Testing 13 moments of four fermion modes

The c are fermion operators, and n = c†c. Does any state have these means?
  (a) ⟨n₁⟩ = 0.36, ⟨n₂⟩ = 0.26, ⟨n₃⟩ = 0.8, ⟨n₄⟩ = 0.48, ⟨n₁n₂⟩ = 0.16, ⟨n₁n₃⟩ = 0.26, ⟨n₁n₄⟩ = 0.04, ⟨c†₁c₂⟩ = 0, ⟨c†₁c₃⟩ = 0.26, ⟨c†₂c₃⟩ = −0.16, ⟨n₁c†₂c₃⟩ = −0.16, ⟨n₄c†₁c₂⟩ = −0.2, ⟨n₄c†₁c₃⟩ = 0.26
  (b) ⟨n₁⟩ = 0.7, ⟨n₂⟩ = 0.3, ⟨n₃⟩ = 0.7, ⟨n₄⟩ = 0.3, ⟨n₁n₂⟩ = 0.05, ⟨n₁n₃⟩ = 0.45, ⟨n₁n₄⟩ = 0.2, ⟨c†₁c₂⟩ = −0.2, ⟨c†₁c₃⟩ = 0, ⟨c†₂c₃⟩ = 0.1, ⟨n₁c†₂c₃⟩ = −0.15, ⟨n₄c†₁c₂⟩ = 0.1, ⟨n₄c†₁c₃⟩ = 0.1
  (c) ⟨n₁⟩ = 0.65, ⟨n₂⟩ = 0.3, ⟨n₃⟩ = 0.7, ⟨n₄⟩ = 0.65, ⟨n₁n₂⟩ = 0.05, ⟨n₁n₃⟩ = 0.15, ⟨n₁n₄⟩ = 0.65, ⟨c†₁c₂⟩ = −0.05, ⟨c†₁c₃⟩ = 0.25, ⟨c†₂c₃⟩ = −0.15, ⟨n₁c†₂c₃⟩ = 0.05, ⟨n₄c†₁c₂⟩ = −0.2, ⟨n₄c†₁c₃⟩ = 0.3
  (d) ⟨n₁⟩ = 0.2, ⟨n₂⟩ = 0.4, ⟨n₃⟩ = 0.5, ⟨n₄⟩ = 0.9, ⟨n₁n₂⟩ = 0, ⟨n₁n₃⟩ = 0.1, ⟨n₁n₄⟩ = 0.1, ⟨c†₁c₂⟩ = 0.2, ⟨c†₁c₃⟩ = −0.2, ⟨c†₂c₃⟩ = −0.4, ⟨n₁c†₂c₃⟩ = 0, ⟨n₄c†₁c₂⟩ = 0.2, ⟨n₄c†₁c₃⟩ = −0.2

(a) For A = x₁·n₁ + x₂·c†₁c₂ + x₃·c†₁c₃ + x₄·n₄ with real x, every state has ⟨A†A⟩ = xᵀMx ≥ 0 (the G condition). Here Mᵢⱼ is the real part of ⟨Oᵢ†Oⱼ⟩, for the operators O in A. The given means are real, so the adjoint of each operator has the same mean:
  M₁₁ = ⟨n₁⟩; M₁₂ = ⟨c†₁c₂⟩; M₁₃ = ⟨c†₁c₃⟩; M₁₄ = ⟨n₁n₄⟩
  M₂₂ = ⟨n₂⟩ − ⟨n₁n₂⟩; M₂₃ = ⟨c†₂c₃⟩ − ⟨n₁c†₂c₃⟩; M₂₄ = ⟨n₄c†₁c₂⟩
  M₃₃ = ⟨n₃⟩ − ⟨n₁n₃⟩; M₃₄ = ⟨n₄c†₁c₃⟩
  M₄₄ = ⟨n₄⟩
With the given numbers, M = [[0.36, 0, 0.26, 0.04], [0, 0.1, 0, −0.2], [0.26, 0, 0.54, 0.26], [0.04, −0.2, 0.26, 0.48]]. No principal 2 × 2 minor is negative. Completing squares,
  50xᵀMx = 5(x₂ − 2x₄)² + (1/4)(2x₁ + 13x₃ + 4x₄)² + (1/68)(34x₁ + 13x₃)² − (603/34)x₃².

The squared forms are independent, so a negative coefficient makes xᵀMx negative for some x, and no state has these means. For example, A = n₁ + 2n₄ + 3c†₁c₂ − c†₁c₃ demands ⟨n₁⟩ + 9⟨n₂⟩ + ⟨n₃⟩ + 4⟨n₄⟩ + 6⟨c†₁c₂⟩ − 2⟨c†₁c₃⟩ − 6⟨c†₂c₃⟩ − 9⟨n₁n₂⟩ − ⟨n₁n₃⟩ + 4⟨n₁n₄⟩ + 6⟨n₁c†₂c₃⟩ + 12⟨n₄c†₁c₂⟩ − 4⟨n₄c†₁c₃⟩ ≥ 0, but 0.36 + 9·0.26 + 0.8 + 4·0.48 − 2·0.26 − 6·(−0.16) − 9·0.16 − 0.26 + 4·0.04 + 6·(−0.16) + 12·(−0.2) − 4·0.26 = −0.08.

(b) With the given numbers, M = [[0.7, −0.2, 0, 0.2], [−0.2, 0.25, 0.25, 0.1], [0, 0.25, 0.25, 0.1], [0.2, 0.1, 0.1, 0.3]]. Completing squares,
  20xᵀMx = (1/5)(5x₂ + 5x₃ + 2x₄)² + (2/65)(10x₁ + 13x₄)² + (2/923)(71x₁ − 26x₂)² − (104/71)x₂².

No state has these means: A = n₁ − n₄ + 2c†₁c₂ − 2c†₁c₃ demands ⟨n₁⟩ + 4⟨n₂⟩ + 4⟨n₃⟩ + ⟨n₄⟩ + 4⟨c†₁c₂⟩ − 4⟨c†₁c₃⟩ − 8⟨c†₂c₃⟩ − 4⟨n₁n₂⟩ − 4⟨n₁n₃⟩ − 2⟨n₁n₄⟩ + 8⟨n₁c†₂c₃⟩ − 4⟨n₄c†₁c₂⟩ + 4⟨n₄c†₁c₃⟩ ≥ 0, but 0.7 + 4·0.3 + 4·0.7 + 0.3 + 4·(−0.2) − 8·0.1 − 4·0.05 − 4·0.45 − 2·0.2 + 8·(−0.15) − 4·0.1 + 4·0.1 = −0.2.

(c) With the given numbers, M = [[0.65, −0.05, 0.25, 0.65], [−0.05, 0.25, −0.2, −0.2], [0.25, −0.2, 0.55, 0.3], [0.65, −0.2, 0.3, 0.65]]. Completing squares,
  20xᵀMx = (1/5)(−x₁ + 5x₂ − 4x₃ − 4x₄)² + (1/195)(21x₁ + 39x₃ + 14x₄)² + (1/1781)(137x₁ + 139x₄)² − (844/411)x₄².

No state has these means: A = n₁ − n₄ − c†₁c₂ demands ⟨n₁⟩ + ⟨n₂⟩ + ⟨n₄⟩ − 2⟨c†₁c₂⟩ − ⟨n₁n₂⟩ − 2⟨n₁n₄⟩ + 2⟨n₄c†₁c₂⟩ ≥ 0, but 0.65 + 0.3 + 0.65 − 2·(−0.05) − 0.05 − 2·0.65 + 2·(−0.2) = −0.05.

(d) With the given numbers, M = [[0.2, 0.2, −0.2, 0.1], [0.2, 0.4, −0.4, 0.2], [−0.2, −0.4, 0.4, −0.2], [0.1, 0.2, −0.2, 0.9]]. Completing squares,
  10xᵀMx = (1/2)(2x₁ + 2x₂ − 2x₃ + x₄)² + (1/2)(2x₂ − 2x₃ + x₄)² + 8x₄².

No square has a negative coefficient, which proves nothing by itself. But the means are those of |1010⟩ − |1001⟩ − 2|0101⟩ + 2|0011⟩ (created in the order of the modes), of squared norm 10.